Ground-state bootstrap of three planar rotors with cosine coupling

The angles φⱼ have period 2π, and nⱼ = −i ∂/∂φⱼ has no cut-off. H = n₁² + 0.5n₂² + n₃² + V, with
  V = cos 2φ₁ + 2 cos(φ₁ + φ₃) + cos 2φ₂ − 4 cos(φ₂ + φ₃) + cos 2φ₃.
Bound the ground energy E₀ on both sides.

Bounds are rounded outwards (lower ones down, upper ones up). Gaps and growth factors come from the printed numbers.

The ground state is invariant under (φ₁, φ₂, φ₃) → (−φ₁, −φ₂, −φ₃) and (φ₁, φ₂, φ₃) → (φ₁ + π, φ₂ + π, φ₃ + π). For an angle θ, write i[H, θ] = 2κm with [θ, m] = i, and V′ = i[m, V]. The stationarity of m sin tθ is the recursion 2κt⟨m cos tθ m⟩ = ⟨V′ sin tθ⟩ − ½κt³⟨cos tθ⟩. For instance, at t = 1:
  θ = 2φ₁: κ = 4, m = 0.5n₁, V′ = −sin 2φ₁ − sin(φ₁ + φ₃)
    ⟨m cos θ m⟩ = (−1 − 4⟨cos 2φ₁⟩ − ⟨cos(φ₁ − φ₃)⟩ + ⟨cos 4φ₁⟩ + ⟨cos(3φ₁ + φ₃)⟩)/16
  θ = φ₁ + φ₃: κ = 2, m = 0.5n₁ + 0.5n₃, V′ = −sin 2φ₁ − 2 sin(φ₁ + φ₃) + 2 sin(φ₂ + φ₃) − sin 2φ₃
    ⟨m cos θ m⟩ = −0.25 − 0.25⟨cos(φ₁ + φ₃)⟩ − 0.25⟨cos(φ₁ − φ₃)⟩ + 0.25⟨cos(φ₁ − φ₂)⟩ + 0.125⟨cos(3φ₁ + φ₃)⟩ + 0.25⟨cos(2φ₁ + 2φ₃)⟩ − 0.25⟨cos(φ₁ + φ₂ + 2φ₃)⟩ + 0.125⟨cos(φ₁ + 3φ₃)⟩
  θ = 2φ₂: κ = 2, m = 0.5n₂, V′ = −sin 2φ₂ + 2 sin(φ₂ + φ₃)
    ⟨m cos θ m⟩ = −0.125 − 0.25⟨cos 2φ₂⟩ + 0.25⟨cos(φ₂ − φ₃)⟩ + 0.125⟨cos 4φ₂⟩ − 0.25⟨cos(3φ₂ + φ₃)⟩

For a real periodic F, H is the local energy ε = (H exp F)/exp F plus a positive form in the operators ∂ⱼ − ∂ⱼF. Take
  F = −0.2 cos 2φ₁ − 0.3 cos(φ₁ + φ₃) − 0.4 cos 2φ₂ + 0.7 cos(φ₂ + φ₃) − 0.2 cos 2φ₃
  ∂₁F = 0.4 sin 2φ₁ + 0.3 sin(φ₁ + φ₃)
  ∂₂F = 0.8 sin 2φ₂ − 0.7 sin(φ₂ + φ₃)
  ∂₃F = 0.3 sin(φ₁ + φ₃) − 0.7 sin(φ₂ + φ₃) + 0.4 sin 2φ₃
  ε = −0.7775 + 0.2 cos 2φ₁ + 1.4 cos(φ₁ + φ₃) − 0.24 cos(φ₁ − φ₃) + 0.21 cos(φ₁ − φ₂) + 0.2 cos 2φ₂ − 2.95 cos(φ₂ + φ₃) + 0.56 cos(φ₂ − φ₃) + 0.2 cos 2φ₃ + 0.08 cos 4φ₁ + 0.12 cos(3φ₁ + φ₃) + 0.09 cos(2φ₁ + 2φ₃) − 0.21 cos(φ₁ + φ₂ + 2φ₃) + 0.12 cos(φ₁ + 3φ₃) + 0.16 cos 4φ₂ − 0.28 cos(3φ₂ + φ₃) + 0.3675 cos(2φ₂ + 2φ₃) − 0.28 cos(φ₂ + 3φ₃) + 0.08 cos 4φ₃
A sum of squares proves ε ≥ −5.4, so E₀ ≥ −5.4.

At level L, an operator O combines products of up to L of V's exponentials, and of up to L − 1 with one nⱼ. Every state has ⟨O†O⟩ ≥ 0, and the ground state is stationary and has ⟨O†[H, O]⟩ ≥ 0 too. The least and greatest ⟨H⟩ that they allow bound E₀, by exactly checked semidefinite duals. The gap is from the lower bound to the best trial energy, relative to the energy gained from V, −E₀ ≈ 4.30.

L | operators | lower, from ⟨O†O⟩ alone | lower | upper | gap | seconds
1 | 14 | −4.82 | −4.71 | none | 0.097 | 0.1
2 | 86 | −4.323 | −4.309 | −1.32 | 0.0033 | 35

Trial states give E₀ ≤ −4.13 (a product state) and E₀ ≤ −4.295 (all |nⱼ| ≤ 9). With constraints left out at level 2:

restriction | lower | distance from the best trial energy grows by
no exponential multiplies an nⱼ | −4.371 | ×5.4
no new operator uses 2φ₂ | −4.329 | ×2.4
no new operator uses 2φ₃ | −4.317 | ×1.6

The constraints bound other means too. The last two columns are uncertified.

mean of | certified at level 2, with ⟨H⟩ ≤ the trial energy | an optimum of ⟨O†O⟩ ≥ 0 at level 1 | product state
cos(φ₁ + φ₃) | [−0.743, −0.714] | −0.75 | −0.71
cos(φ₂ + φ₃) | [0.8133, 0.8211] | 0.82 | 0.79
cos 2φ₁ | [−0.448, −0.421] | −0.48 | −0.46
cos 2φ₂ | [−0.624, −0.594] | −0.63 | −0.66

Second-order perturbation theory gives −6.83, which is provably too low. The harmonic approximation min V + ½Σω, with min V ≈ −9 and ω ≈ 2.32, 3.34, 4.84, gives −3.75, which is provably too high.